A particle in a polyiamond of 46 triangles

·· ·· ·· ▼A ▲B ▼C ▲D ·· ▲E ·· ··
▼F ▲G ▼H ▲I ▼J ▲K ▼L ▲M ▼N ▲O ▼P
▲Q ▼R ▲S ▼T ▲U ▼V ▲W ▼X ▲Y ▼Z ▲a
▼b ▲c ▼d ▲e ▼f ▲g ▼h ▲i ▼j ▲k ▼l
·· ▼m ▲n ▼o ▲p ▼q ▲r ▼s ·· ▼t ··

These equilateral triangles of side 1 are joined along their common edges. Bound the lowest eigenvalue λ₁ of the continuum −∇² with hard walls. How fast do the bounds converge?

Bounds are rounded outwards (lower ones down, upper ones up), and the tabulated levels μ are rounded down. Gaps and errors come from the printed numbers.

The area is 23√3/2, so Faber–Krahn gives λ₁ ≥ 0.9121. Along the three lattice directions, chord lengths ℓ are at most (6, 5, 5) in J, K, L, M, V, W, X and h; (6, 5, 4) in I, S, T, U, Y, d, e, f, g, i and j; (5, 4, 4) in o, p, q and s. Each chord costs at least π²/ℓ², |∇ψ|² is 2/3 of the three squared derivatives' sum, and no triangle, listed or not, has a smaller Σ1/ℓ² than the first, so λ₁ ≥ (2π²/3)(1/36 + 1/25 + 1/25) ≥ 0.7091.

Crouzeix–Raviart functions are linear on each triangle and match only at edge midpoints. Their lowest level μ obeys μu = 16u − 4s, where s sums u over the other edges of an edge's two triangles. By Collatz–Wielandt, the largest s/u for any positive u on the 58 inner edges bounds μ from below:

edge | u | s | s/u ≤
AB | 19 | 22 + 46 = 68 | 3.579
BC | 22 | 19 + 46 + 17 = 82 | 3.728
BJ | 46 | 19 + 22 + 60 + 70 = 171 | 3.718
CD | 17 | 22 + 40 = 62 | 3.648
DL | 40 | 17 + 69 + 62 = 148 | 3.700
EN | 23 | 51 + 34 = 85 | 3.696
FG | 14 | 23 + 29 = 52 | 3.715
GH | 23 | 14 + 29 + 41 = 84 | 3.653
GR | 29 | 14 + 23 + 24 + 48 = 109 | 3.759
HI | 41 | 23 + 60 + 68 = 151 | 3.683
IJ | 60 | 46 + 41 + 68 + 70 = 225 | 3.750
IT | 68 | 41 + 60 + 69 + 85 = 255 | 3.750
JK | 70 | 46 + 60 + 69 + 87 = 262 | 3.743
KL | 69 | 40 + 70 + 87 + 62 = 259 | 3.754
KV | 87 | 70 + 69 + 94 + 94 = 327 | 3.759
LM | 62 | 40 + 69 + 51 + 72 = 232 | 3.742
MN | 51 | 23 + 62 + 72 + 34 = 191 | 3.746
MX | 72 | 62 + 51 + 86 + 71 = 270 | 3.750
NO | 34 | 23 + 51 + 19 + 35 = 128 | 3.765
OP | 19 | 34 + 35 = 69 | 3.632
OZ | 35 | 34 + 19 + 51 + 27 = 131 | 3.743
QR | 24 | 29 + 12 + 48 = 89 | 3.709
Qb | 12 | 24 + 20 = 44 | 3.667
RS | 48 | 29 + 24 + 69 + 58 = 180 | 3.750
ST | 69 | 68 + 48 + 58 + 85 = 259 | 3.754
Sd | 58 | 48 + 69 + 42 + 59 = 218 | 3.759
TU | 85 | 68 + 69 + 94 + 88 = 319 | 3.753
UV | 94 | 87 + 85 + 88 + 94 = 354 | 3.766
Uf | 88 | 85 + 94 + 73 + 79 = 331 | 3.762
VW | 94 | 87 + 94 + 86 + 87 = 354 | 3.766
WX | 86 | 72 + 94 + 87 + 71 = 324 | 3.768
Wh | 87 | 94 + 86 + 78 + 69 = 327 | 3.759
XY | 71 | 72 + 86 + 51 + 58 = 267 | 3.761
YZ | 51 | 35 + 71 + 58 + 27 = 191 | 3.746
Yj | 58 | 71 + 51 + 55 + 40 = 217 | 3.742
Za | 27 | 35 + 51 + 13 = 99 | 3.667
al | 13 | 27 + 19 = 46 | 3.539
bc | 20 | 12 + 42 + 20 = 74 | 3.700
cd | 42 | 58 + 20 + 20 + 59 = 157 | 3.739
cm | 20 | 20 + 42 + 12 = 74 | 3.700
de | 59 | 58 + 42 + 73 + 49 = 222 | 3.763
ef | 73 | 88 + 59 + 49 + 79 = 275 | 3.768
eo | 49 | 59 + 73 + 24 + 28 = 184 | 3.756
fg | 79 | 88 + 73 + 78 + 58 = 297 | 3.760
gh | 78 | 87 + 79 + 58 + 69 = 293 | 3.757
gq | 58 | 79 + 78 + 31 + 29 = 217 | 3.742
hi | 69 | 87 + 78 + 55 + 38 = 258 | 3.740
ij | 55 | 58 + 69 + 38 + 40 = 205 | 3.728
is | 38 | 69 + 55 + 18 = 142 | 3.737
jk | 40 | 58 + 55 + 19 + 16 = 148 | 3.700
kl | 19 | 13 + 40 + 16 = 69 | 3.632
kt | 16 | 40 + 19 = 59 | 3.688
mn | 12 | 20 + 24 = 44 | 3.667
no | 24 | 49 + 12 + 28 = 89 | 3.709
op | 28 | 49 + 24 + 31 = 104 | 3.715
pq | 31 | 58 + 28 + 29 = 115 | 3.710
qr | 29 | 58 + 31 + 18 = 107 | 3.690
rs | 18 | 38 + 29 = 67 | 3.723

So μ ≥ 16 − 4×162/43 = 40/43, from WX. Liu's bound 1/λ₁ ≤ 1/μ + (0.1893h)² allows for what such functions miss on triangles of side h. With h = 1 it gives λ₁ ≥ 0.9002. From above, take a continuous piecewise linear ψ with these values on the lattice with h = 1/2, where dots lie on the wall:

             ·   ·   ·   ·   ·       ·
               ·   2   3   3   ·   ·   ·
 ·   ·   ·   ·   ·   6   8   6   ·   2   ·   ·   ·
   ·   2   4   7  10  13  12  10   7   4   2   ·
     ·   6  10  14  17  17  16  13   9   5   ·
   ·   5  10  15  18  20  19  17  13   8   4   ·
 ·   3   8  13  17  20  20  18  14  10   6   2   ·
   ·   5  10  14  17  18  17  13   9   5   3   ·
     ·   5   9  12  13  13  11   7   ·   1   ·
       ·   3   5   7   7   6   4   ·   ·   ·
         ·   ·   ·   ·   ·   ·   ·       ·

With Σψ² = 8668 and Σψψ′ = 24138 over neighbouring pairs, λ₁ ≤ 32(26004 − 24138)/(26004 + 24138) ≤ 1.191. On finer meshes, the same two methods give:

h | edges | μ | lower | upper | gap/upper | time
1/2 | 254 | 1.0720 | 1.0618 | 1.1798 | 10% | 10 ms
1/4 | 1060 | 1.099553 | 1.09685 | 1.14126 | 3.9% | 20 ms
1/8 | 4328 | 1.1107407 | 1.11005 | 1.12750 | 1.5% | 70 ms
1/16 | 17488 | 1.1153513 | 1.115177 | 1.122264 | 0.63% | 0.8 s (also bounding λ₂ to λ₅)

Given λ₂ ≥ 2.31 from the last mesh, Lehmann–Goerisch with 3297 quartic functions narrows this to 1.118687 ≤ λ₁ ≤ 1.118719.

Against λ₁ ≈ 1.118703, halving h divides the lower bound's error by 2.60, 2.53 and 2.45 in turn, and the upper bound's by 2.71, 2.56 and 2.47. The widest corners are 300°, where ψ grows as r^(3/5), so the factor should tend to 2^(6/5) = 2.30 rather than 4.